A moment hierarchy for Cu₈Ni₈ as a tube of 4 stacked squares

Sites 1, 2, 3, 4, 13, 14, 15, 16 are Cu²⁺ (s = 1/2); sites 5…12 are Ni²⁺ (s = 1). H = Σ J Sᵢ·Sⱼ over 28 bonds (model values, cm⁻¹):
J = 60 on 1–2, 1–4, 1–5, 2–3, 2–6, 3–4, 3–7, 4–8, 9–13, 10–14, 11–15, 12–16, 13–14, 13–16, 14–15, 15–16
J = 10 on 5–6, 5–8, 6–7, 7–8, 9–10, 9–12, 10–11, 11–12
J = −4 on 5–9, 6–10, 7–11, 8–12
It has 1,679,616 states and 16 site symmetries. Enclose its ground-state energy E₀.

Bounds are rounded outwards (lower ones down, upper ones up). Gaps and percentages come from the printed bounds.

Luttinger–Tisza. As a matrix, J + diag(μ) ⪰ 0 for μ = 218 on {1,2,3,4,13,14,15,16} and 60.8 on {5…12}. Then H + ½Σ μSᵢ² is a sum of squares, and E₀ ≥ −½Σ μ s(s+1) = −½(8×218×0.75 + 8×60.8×2) ≥ −1140.40. With s² instead, unentangled states have ⟨H⟩ ≥ −461.20.

Or split H into solvable pieces and their symmetry images, and add up the minima. S(A) sums the spins on the sites A:
  30 S₁·S(2,4,5) ≥ −30×(1/2)×(2 + 1) = −45 [8 images]
  5 S₅·S(1,6,8) ≥ −5×1×(5/2 + 1) = −17.5 [8 images]
  25 S₁·S₅ ≥ −25×(1/2)×(1 + 1) = −25; likewise S₂·S₆, S₃·S₇, S₄·S₈, S₉·S₁₃, S₁₀·S₁₄, S₁₁·S₁₅ and S₁₂·S₁₆
  −4 S₅·S₉ ≥ −4×1×1 = −4; likewise S₆·S₁₀, S₇·S₁₁ and S₈·S₁₂
Pairs in several pieces get their full J: 2×30 = 60 on 1–2; 30 + 25 + 5 = 60 on 1–5; 2×5 = 10 on 5–6 (and pairs equivalent by symmetry). So E₀ ≥ −8×45 − 8×17.5 − 8×25 − 4×4 = −716. Luttinger–Tisza's optimum would make 30 S₁·S(2,4,5) ≈ −82, below its minimum.

From above, couple spins of sizes a and b to c (a ⊗ b → c), step by step. In a coupled state Sᵢ acts as gᵢS(A) (projection theorem), with g = 1 at first. Joining A to B adds the energy K times the product S(A)·S(B), where K = Σ J gᵢgⱼ over the bonds between them:
  Align S(1,3,8) to 2: g = 1/4 for s = 1/2 and 1/2 for s = 1.
  Align S(2,5,7) to 5/2: g = 1/5 for s = 1/2 and 2/5 for s = 1.
  Align S(9,14,16) to 2: g = 1/4 for s = 1/2 and 1/2 for s = 1.
  Align S(10,12,15) to 5/2: g = 1/5 for s = 1/2 and 2/5 for s = 1.
  S(1,3,8) with S₄, 2 ⊗ 1/2 → 3/2: product (3.75 − 6 − 0.75)/2 = −1.5, K = 2×60×(1/4) + 60×(1/2) = 60, energy −90; g scales by (6 − 1.5)/3.75 = 6/5 and −1/5.
  S(9,14,16) with S₁₃, 2 ⊗ 1/2 → 3/2: product (3.75 − 6 − 0.75)/2 = −1.5, K = 60×(1/2) + 2×60×(1/4) = 60, energy −90; g scales by (6 − 1.5)/3.75 = 6/5 and −1/5.
  S(1,3,4,8) with S₆, 3/2 ⊗ 1 → 5/2: product (8.75 − 3.75 − 2)/2 = 1.5, K = 0, energy 0; g scales by (3.75 + 1.5)/8.75 = 3/5 and 2/5.
  S(9,13,14,16) with S₁₁, 3/2 ⊗ 1 → 5/2: product (8.75 − 3.75 − 2)/2 = 1.5, K = 0, energy 0; g scales by (3.75 + 1.5)/8.75 = 3/5 and 2/5.
  S(1,3,4,6,8) with S(2,5,7), 5/2 ⊗ 5/2 → 0: product (0 − 8.75 − 8.75)/2 = −8.75, K = 2×60×(9/50)×(1/5) + 2×60×(9/50)×(2/5) + 60×(1/5)×(2/5) + 2×10×(2/5)×(2/5) + 2×10×(9/25)×(2/5) = 23.84, energy −208.6.
  S(9,11,13,14,16) with S(10,12,15), 5/2 ⊗ 5/2 → 0: product (0 − 8.75 − 8.75)/2 = −8.75, K = 2×10×(9/25)×(2/5) + 2×10×(2/5)×(2/5) + 60×(1/5)×(2/5) + 2×60×(9/50)×(2/5) + 2×60×(9/50)×(1/5) = 23.84, energy −208.6.
So E₀ ≤ −2×90 − 2×208.6 = −597.2, with S = 0.

Matrix-product states of spin 0 keeping 10, 30 and 100 multiplets (1 s) certify E₀ ≤ −649.16, −649.19 and −649.19. From below, minimize ⟨H⟩ over moments that obey ⟨O†O⟩ ≥ 0 for O in a growing span of operators, and two commutator conditions that any ground state meets. Quadratics are Sᵢ·Sⱼ, Sᵢ×Sⱼ and the symmetric traceless tensors SᵢᵃSⱼᵇ (also with i = j). Gaps are relative to the best trial energy, −649.19:
  the identity and the 16 spins, which is Luttinger–Tisza with the best μ (16 moments, <0.1 s): E₀ ≥ −1139.88, gap 76%
  + quadratics on the 28 bonds (127 moments, 0.1 s): E₀ ≥ −658.50, gap 1.4%
  + quadratics on 68 pairs within distance 2 (387 moments, 0.4 s): E₀ ≥ −654.17, gap 0.77%
  + quadratics on all 120 pairs (518 moments, 1 s): E₀ ≥ −653.07, gap 0.60%
  + ⟨[H, Sᵢ·Sⱼ×Sₖ]⟩ = 0 (518 moments, 0.7 s): E₀ ≥ −652.91, gap 0.57%
  + ⟨[O†, [H, O]]⟩ ≥ 0 (518 moments, 3 s): E₀ ≥ −651.63, gap 0.38%
  + Sᵢ(Sⱼ·Sₖ) and Sᵢ·Sⱼ×Sₖ on connected sites (2327 moments, 14 s): E₀ ≥ −649.48, gap 0.045%
So −40.593 ≤ E₀/16 ≤ −40.574. Entanglement gains at least −461.2 + 649.19 = 187.99 cm⁻¹, and the enclosure's width, 0.29, is 0.15% of that.

The quadratics gain 486.81 in reaching −653.07. That bound falls to −658.52 (1% of the gain lost) without Sᵢ·Sⱼ, falls to −661.21 (2% of the gain lost) without Sᵢ×Sⱼ and falls to −653.17 (under 1% of the gain lost) without the tensors.

Uncertified mean ⟨Sᵢ·Sⱼ⟩ in the last relaxation (trial state in brackets), for 76 of the 120 pairs:
  distance 1: −0.273 (−0.273) on 8 pairs like 1–2, −0.865 (−0.865) on 8 pairs like 1–5, −1.204 (−1.205) on 8 pairs like 5–6, 0.440 (0.420) on 4 pairs like 5–9
  distance 2: 0.167 (0.167) on 4 pairs like 1–3, 0.433 (0.433) on 16 pairs like 1–6, −0.176 (−0.169) on 8 pairs like 1–9
  distance 3: −0.373 (−0.373) on 8 pairs like 1–7
  distance 4: −0.166 (−0.160) on 8 pairs like 1–11
  distance 5: 0.064 (0.062) on 4 pairs like 1–15
The pieces' gap of 10% arises as the trial state's unrounded correlations give 30 S₁·S(2,4,5) ≈ −42.3 against −45, 5 S₅·S(1,6,8) ≈ −16.4 against −17.5, 25 S₁·S₅ ≈ −21.6 against −25 and −4 S₅·S₉ ≈ −1.7 against −4.

With ⟨H⟩ at most the trial energy, quadratics and commutators certify that in any ground state ⟨Sᵢ·Sⱼ⟩, averaged over the 4 pairs like 5–9, is in [0.221, 0.618], out of [−2, 1]. Likewise S(S+1) ≤ 0.7, so the total spin is 0. As no loop is frustrated, Lieb–Mattis agrees.